Lowest level of a polyomino of 16 squares with free, attractive and repulsive walls

A · · · · · ·
B C D · · · ·
E F G H I J K
L M N O P · ·

In the union of these 16 unit squares, a particle has the energy ∫|∇ψ|² + ∮αψ², so that ∂ψ/∂n + αψ = 0 on the boundary. Here α = 1 along the left of ABEL and the bottom of JK; α = −0.5 along the right of D and the right of P; and α = 0 (free, or Neumann) on every other wall. Bound the lowest eigenvalue λ, in the continuum, and decide its sign. Also bound s = ∫ψ² over the walls with α = −0.5, for the normalized ground state.

Bounds are rounded outwards (lower ones down, upper ones up). Gaps and the bounds on s come from the printed numbers.

A constant ψ gives λ ≤ (1×6 − 0.5×2)/16 = 5/16. Along a straight run of squares, the energy per unit probability is at least the lowest level of an interval with the same length and end coefficients.

direction | runs | length | α at the ends | level ≥
along x | A | 1 | 0, 1 | 0.7401
along x | BCD | 3 | −0.5, 1 | −0.2312
along x | EFGHIJK | 7 | 0, 1 | 0.0386
along x | LMNOP | 5 | −0.5, 1 | −0.2477
along y | ABEL | 4 | 0, 0 | 0
along y | CFM, DGN | 3 | 0, 0 | 0
along y | HO, IP | 2 | 0, 0 | 0
along y | J, K | 1 | 0, 1 | 0.7401

No square's two runs are cheaper than L's, so slicing gives λ ≥ −0.2477.

From above, try a piecewise bilinear ψ with these corner values:

 3  4  ·  ·  ·  ·  ·  ·
 3  6 12 20  ·  ·  ·  ·
 4  8 12 15 13 10  6  4
 4  8 11 13 14 11  3  3
 4  8 11 13 14 20  ·  ·

Summed over A to P, ∫|∇ψ|² = (34 + 88 + 160 + 244 + 96 + 76 + 52 + 12 + 60 + 238 + 34 + 96 + 54 + 24 + 6 + 216)/6 = 745/3 and ∫ψ² = (592 + 1036 + 3328 + 7948 + 1344 + 3460 + 5878 + 6810 + 5214 + 2140 + 592 + 1344 + 3276 + 5196 + 6564 + 7920)/36 = 31321/18. The integral of ψ² is 1666/3 where α = −0.5 and 350/3 where α = 1. So λ ≤ 1572/31321 ≤ 0.05019.

Hersch's method gives each shared edge its own number p, and adds p∫ψ² over that edge to the energy on one side and −p∫ψ² on the other, which changes nothing in total. Each square then separates into intervals with these Robin coefficients at their ends (α at walls), and λ is at least the lowest square's level. The table gives each interval's two coefficients and its ground state, with rounded constants and coordinates measured within the square, and adds up the exact levels, each rounded down.

square | x ends: ground state | y ends: ground state | level ≥
A | (1, 0): cos(0.860(1−x)) | (−0.6, 0): cosh(0.861(1−y)) | 0.7401 − 0.7415 = −0.0014
B | (1, −0.74): sinh(0.665x + 0.80) | (−0.05, 0.6): cos(0.661y + 0.075) | −0.4428 + 0.4373 = −0.0055
C | (0.74, −0.45): sinh(0.198x + 0.27) | (0.04, 0): cos(0.199(1−y)) | −0.0393 + 0.0394 = 0.0001
D | (0.45, −0.5): cosh(0.529x + 1.3) | (0.3, 0): cos(0.522(1−y)) | −0.2796 + 0.2722 = −0.0074
E | (1, −0.54): sinh(0.263x + 0.27) | (0.02, 0.05): cos(0.263y − 0.076) | −0.0695 + 0.0693 = −0.0002
F | (0.54, −0.37): sinh(0.168x + 0.32) | (0.07, −0.04): cos(0.164y − 0.40) | −0.0283 + 0.0269 = −0.0014
G | (0.37, −0.04): cos(0.532x − 0.61) | (0.05, −0.3): cosh(0.537y + 0.093) | 0.2834 − 0.2886 = −0.0052
H | (0.04, −0.01): cos(0.171x − 0.23) | (−0.03, 0): cosh(0.174(1−y)) | 0.0293 − 0.0304 = −0.0011
I | (0.01, 0.81): cos(0.803x − 0.012) | (−0.54, 0): cosh(0.808(1−y)) | 0.6440 − 0.6527 = −0.0087
J | (−0.81, 0.6): cosh(0.864(1−x) + 0.86) | (1, 0): cos(0.860(1−y)) | −0.7458 + 0.7401 = −0.0057
K | (−0.6, 0): cosh(0.861(1−x)) | (1, 0): cos(0.860(1−y)) | −0.7415 + 0.7401 = −0.0014
L | (1, −0.49): sin(0.131x + 0.13) | (0, −0.02): cosh(0.142y) | 0.0170 − 0.0202 = −0.0032
M | (0.49, −0.28): sin(0.261x + 0.49) | (0, −0.07): cosh(0.268y) | 0.0680 − 0.0717 = −0.0037
N | (0.28, −0.18): cos(0.219x − 0.91) | (0, −0.05): cosh(0.225y) | 0.0479 − 0.0509 = −0.0030
O | (0.18, −0.18): exp(0.18x) | (0, 0.03): cos(0.172y) | −0.0324 + 0.0297 = −0.0027
P | (0.18, −0.5): cosh(0.676x + 0.27) | (0, 0.54): cos(0.675y) | −0.4574 + 0.4554 = −0.0020

Hence λ ≥ −0.0087, set by I. Subdividing tightens this. Each row below uses the optimal p on its grid for the lower bound, and Rayleigh–Ritz with piecewise biquadratic functions for the upper one. The best trial state's kinetic energy is 0.172. Graded parts grow as 1:3:5:… from both ends.

parts per side | numbers p | functions | lower | upper | gap/kinetic energy | time
1 | 21 | 87 | −0.0037 | 0.0250 | 17% | 10 ms
2 equal | 106 | 301 | 0.0088 | 0.0214 | 7.3% | 20 ms
4 graded | 468 | 1113 | 0.0159 | 0.0195 | 2.1% | 60 ms
8 graded | 1960 | 4273 | 0.01813 | 0.01907 | 0.55% | 0.2 s
16 graded | 8016 | 16737 | 0.01876 | 0.01901 | 0.15% | 1.1 s

The attraction is too weak to pull λ below zero, which row 2 above is the first to prove.

If α = −0.5 is changed to β, the old ground state shows that the new level is at most 0.01901 + (β + 0.5)s.

β | lower | upper | hence
−0.75 | −0.11139 | −0.11055 | s ≤ 0.522
−0.55 | −0.00289 | −0.00240 | s ≤ 0.438
−0.45 | 0.03826 | 0.03864 | s ≥ 0.385
−0.25 | 0.10225 | 0.10247 | s ≥ 0.332

The best biquadratic trial state has s = 0.410, with 50.9% along the right of P and 49.1% along the right of D.